The one-dimensional soft-Coulomb model of [H–He–H–H–H]²⁺

Four electrons on a continuous line repel by w(r) = 1/√(r² + 1), in atomic units. Fixed nuclei of charges 1, 2, 1, 1 and 1 at x = −6.5, −4, −1.5, 2.5 and 6.5 attract each with v(x) = −1/√((x + 6.5)² + 1) − 2/√((x + 4)² + 1) − 1/√((x + 1.5)² + 1) − 1/√((x − 2.5)² + 1) − 1/√((x − 6.5)² + 1). E is the lowest triplet, and E′ the second triplet. Nuclear repulsion is not included.

Bounds, including those on v, orbital energies and Onsager's cost, are rounded outwards (lower ones down, upper ones up). Gaps and the percentage recovered come from the printed numbers.

Cutting the line at ±15 with Neumann conditions can only lower E, and v ≥ −0.476 outside. With one, two, three or four electrons out there, their repulsion dropped and the rest bounded as below, the energy is at least −5.726 − 0.476 = −6.202, −4.419 − 2 × 0.476 = −5.371, −2.545 − 3 × 0.476 = −3.973 or −4 × 0.476 = −1.904. So a lower bound for |x| < 15 holds on the whole line, up to −6.202.

At the nuclei, v(−6.5) = −1 − 2/√7.25 − 1/√26 − 1/√82 − 1/√170 = −2.126, v(−4) = −1/√7.25 − 2 − 1/√7.25 − 1/√43.25 − 1/√111.25 = −2.990, v(−1.5) = −1/√26 − 2/√7.25 − 1 − 1/√17 − 1/√65 = −2.305, v(2.5) = −1/√82 − 2/√43.25 − 1/√17 − 1 − 1/√17 = −1.900 and v(6.5) = −1/√170 − 2/√111.25 − 1/√65 − 1/√17 − 1 = −1.633. Inside the cuts, orbitals 1 to 6 have energies of at least −2.545, −2.033, −1.744, −1.601, −1.379, −1.289. Dropping w gives E ≥ −2 × 2.545 − 2.033 − 1.744 = −8.867.

Onsager: w is positive definite, so the four electrons with countercharges 0.6, 1.3, 0.7, 0.6 and 0.5 at −6.5, −4, −1.5, 2.5 and 6.5 have energy ≥ 0, self-terms included. In place of their repulsion, v becomes −0.4/√((x + 6.5)² + 1) − 0.7/√((x + 4)² + 1) − 0.3/√((x + 1.5)² + 1) − 0.4/√((x − 2.5)² + 1) − 0.5/√((x − 6.5)² + 1), at a cost of ½(4 + 0.6² + 1.3² + 0.7² + 0.6² + 0.5²)w(0) + 1.69w(2.5) + 0.72w(4) + 0.42w(5) + 0.78w(6.5) + 0.35w(8) + 0.36w(9) + 0.65w(10.5) + 0.3w(13) ≤ 4.747. The new levels inside the cuts give E ≥ −2 × 0.853 − 0.639 − 0.580 − 4.747 = −7.672, recovering 56% of w's effect (about 2.15).

A preliminary trial state gives E ≤ −6.71. Bazley's inequality w ≥ P[P(w + c)⁻¹P]⁻¹P − c holds for any projection P and shift c > 0. If P keeps the orbital products with energy under the cutoff −6.71 + 6c, all others stay at or above −6.71, and a finite matrix gives the bound. Projected singly, the pairs in the orbitals (1,1,2,3), even or odd under exchange, would trade means for harmonic means:
pair | number | ⟨w⟩ | 1/⟨1/(w + 0.05)⟩ − 0.05
(1,1) even | 1 | 0.721 | 0.646
(1,2) odd | 1.5 | 0.519 − 0.096 ≈ 0.423 | 0.376
(1,2) even | 0.5 | 0.519 + 0.096 ≈ 0.615 | 0.521
(1,3) odd | 1.5 | 0.409 − 0.040 ≈ 0.369 | 0.317
(1,3) even | 0.5 | 0.409 + 0.040 ≈ 0.449 | 0.335
(2,3) odd | 1 | 0.428 − 0.129 ≈ 0.299 | 0.242
First order is about −8.867 + 0.721 + 1.5 × 0.423 + 0.5 × 0.615 + 1.5 × 0.369 + 0.5 × 0.449 + 0.299 ≈ −6.127. The cutoff −6.41 keeps 302 triplets and gives −6.733. The best trial state's main configurations in the first eight orbitals have these uncertified weights.
orbitals | energy | in that matrix's lowest state | in the best trial state
(1,1,2,4) | −2 × 2.545 − 2.033 − 1.601 = −8.724 | 0.4452 | 0.4399
(1,1,2,5) | −2 × 2.545 − 2.033 − 1.379 = −8.502 | 0.2208 | 0.2153
(1,1,2,3) | −2 × 2.545 − 2.033 − 1.744 = −8.867 | 0.0815 | 0.0808
(1,1,4,5) | −2 × 2.545 − 1.601 − 1.379 = −8.070 | 0.0685 | 0.0702
(1,2,3,4) | −2.545 − 2.033 − 1.744 − 1.601 = −7.923 | 0.0630 | 0.0680
(1,1,2,6) | −2 × 2.545 − 2.033 − 1.289 = −8.412 | 0.0359 | 0.0342
(1,2,3,5) | −2.545 − 2.033 − 1.744 − 1.379 = −7.701 | 0.0238 | 0.0255
all others | – | 0.0613 | 0.0661

Rayleigh–Ritz with walls at ±15 gives upper bounds, and gaps are relative to w's effect, 2.15.
c | cutoff | Neumann states | lower | upper | gap | time
0.05 | −6.41 | 302 | −6.733 | −6.718 | 0.70% | 0.14 s
0.2 | −5.51 | 1012 | −6.7255 | −6.7211 | 0.20% | 0.63 s
So −6.7255 ≤ E ≤ −6.7211. The trial state has ⟨Σw⟩ ≈ 1.77 and largest natural occupations 1.952, 0.994, 0.991, 0.046, with 0.642, 1.470, 0.833, 0.632 and 0.423 electrons nearest to x = −6.5, −4, −1.5, 2.5 and 6.5.

The same method encloses the other state.
state | bound without w (inside the cuts) | main orbitals and weight | lower | upper | minus E
second triplet | −8.724 | (1,1,2,6), 20% | −6.6163 | −6.6118 | [0.1048, 0.1137]

Moving the five nuclei gives:
spacings | nuclear repulsion | that plus E | E′ − E
1.5, 1.5, 3, 3 | 4.3049 | [−3.6544, −3.6480] | [0.1916, 0.2042]
2, 2, 3.5, 3.5 | 3.5236 | [−3.7585, −3.7514] | [0.1408, 0.1548]
2.5, 2.5, 4, 4 | 2.97165 | [−3.7539, −3.7494] | [0.1048, 0.1137]
3, 3, 4.5, 4.5 | 2.5653 | [−3.7165, −3.7087] | [0.0680, 0.0888]
4, 4, 5.5, 5.5 | 2.0113 | [−3.635, −3.622] | [0.027, 0.054]
So along this path the total has a local minimum between (1.5, 1.5, 3, 3) and (3, 3, 4.5, 4.5).